Li²⁺ in a spherical cavity with a harmonic potential: local-energy bounds

In atomic units, H = −½∇² − 3/r + ½r² acts in the 3D continuum region r < 2, with ψ = 0 at r = 2. Bound E, the lowest level with ℓ = 0, from both sides. Levels are counted within that sector.

Bounds, including intermediate ones, are rounded outwards (lower ones down, upper ones up). Gaps and shortfalls come from the printed numbers.

The term ½r² is at least 0. Removing the wall at r = 2 lowers every level, to the Coulomb level n = 1, so E ≥ −3²/(2·1²) = −4.500. The tangent 3/r ≤ (1/8)/r² + 18 turns the empty cavity's Bessel order 1/2 into 0. That function's first positive zero exceeds 2.404, so E ≥ 2.404²/8 − 18 ≥ −17.28.

Put r = 2x and write the radial function as f(x). On 0 < x < 1,
  Hf = [−x f″ − 2f′ − (12 − 16x³)f]/(8x).
The boundary condition is f(1) = 0. If f > 0 inside, E lies between the extremes of the local energy e = Hf/f (Barta). For e to stay finite, f needs f′(0) = −6f(0) (the cusp) and f″(1) = −2f′(1).

For f = a₀ + a₁x + a₂x² + a₃x³ that means 6a₀ + a₁ = 0, a₀ + a₁ + a₂ + a₃ = 0 and a₁ + 3a₂ + 6a₃ = 0, so f = 1 − 6x + 8x² − 3x³ = (1 − x)(1 − 5x + 3x²). It has a zero between 0 and 1/2, since f(1/2) = −3/8, and gives no bound.

Degree 8 allows:
  f = (1 − x)(58 − 290x + 716x² − 1105x³ + 1121x⁴ − 727x⁵ + 273x⁶ − 45x⁷) = 58 − 348x + 1006x² − 1821x³ + 2226x⁴ − 1848x⁵ + 1000x⁶ − 318x⁷ + 45x⁸,
  f′ = −348 + 2012x − 5463x² + 8904x³ − 9240x⁴ + 6000x⁵ − 2226x⁶ + 360x⁷,
  f″ = 2012 − 10926x + 26712x² − 36960x³ + 30000x⁴ − 13356x⁵ + 2520x⁶,
  8x·Hf = −1860x + 9780x² − 21740x³ + 23160x⁴ − 3728x⁵ − 23328x⁶ + 36192x⁷ − 30108x⁸ + 16000x⁹ − 5088x¹⁰ + 720x¹¹,
  e = (−465 + 1980x − 3455x² + 2335x³ + 1403x⁴ − 4429x⁵ + 4619x⁶ − 2908x⁷ + 1092x⁸ − 180x⁹)/(116 − 580x + 1432x² − 2210x³ + 2242x⁴ − 1454x⁵ + 546x⁶ − 90x⁷).
Expand both polynomials in x^j(1 − x)^(9 − j):
j | numerator | denominator | ratio
0 | −465 | 116 | −4.009
1 | −2205 | 464 | −4.752
2 | −4355 | 968 | −4.499
3 | −5470 | 1318 | −4.150
4 | −4852 | 1190 | −4.077
5 | −3304 | 742 | −4.453
6 | −1472 | 334 | −4.407
7 | −425 | 102 | −4.167
8 | −88 | 20 | −4.400
9 | −8 | 2 | −4.000
The denominators are positive, so f has no other zero and e is a weighted mean of the ratios. Rows 1 and 9, rounded outwards, prove −4.753 ≤ E ≤ −4.000. Subdivision sharpens that to −4.409 ≤ E ≤ −4.000, with e least near x = 0.27.

The next level in the sector is Δ ≈ 5.14 higher. Polynomials fitted to flatten e about a numerical solution's energy, checked exactly, give:
degree | lower | upper | gap/Δ | seconds
5 | −7.3 | 1.3 | 1.7 | 0.01
7 | −4.54 | −3.98 | 0.11 | 0.01
9 | −4.351 | −4.327 | 0.0047 | 0.01
11 | −4.34004 | −4.33921 | 1.6e-4 | 0.02
14 | −4.3396296 | −4.3396264 | 6.2e-7 | 0.03

At E ≈ −4.340 the eigenfunction's series begins 1 − 6x + 17.8x² − 35.1x³ + 52.8x⁴ − 65.0x⁵, and f/58 begins 1 − 6x + 17.3x² − 31.4x³ + 38.4x⁴ − 31.9x⁵. The printed f of degree 8 has ⟨r⟩ ≈ 0.4743, against 0.4758 for the eigenfunction (both uncertified). Its bounds are 0.080 Δ apart, while its mean energy is only 4.9e-5 Δ above E (from unrounded values). The comparison bounds fall short of the best upper bound by 0.031 Δ (free atom) and 2.5 Δ (inverse-square tangent).

Local-energy bounds on the lowest level at four values of ℓ:
ℓ | lower | upper
0 | −4.3397 | −4.3396
1 | 0.0576 | 0.0577
2 | 2.3988 | 2.3989
3 | 4.7042 | 4.7043
So E lies below every level of ℓ = 1, 2 and 3.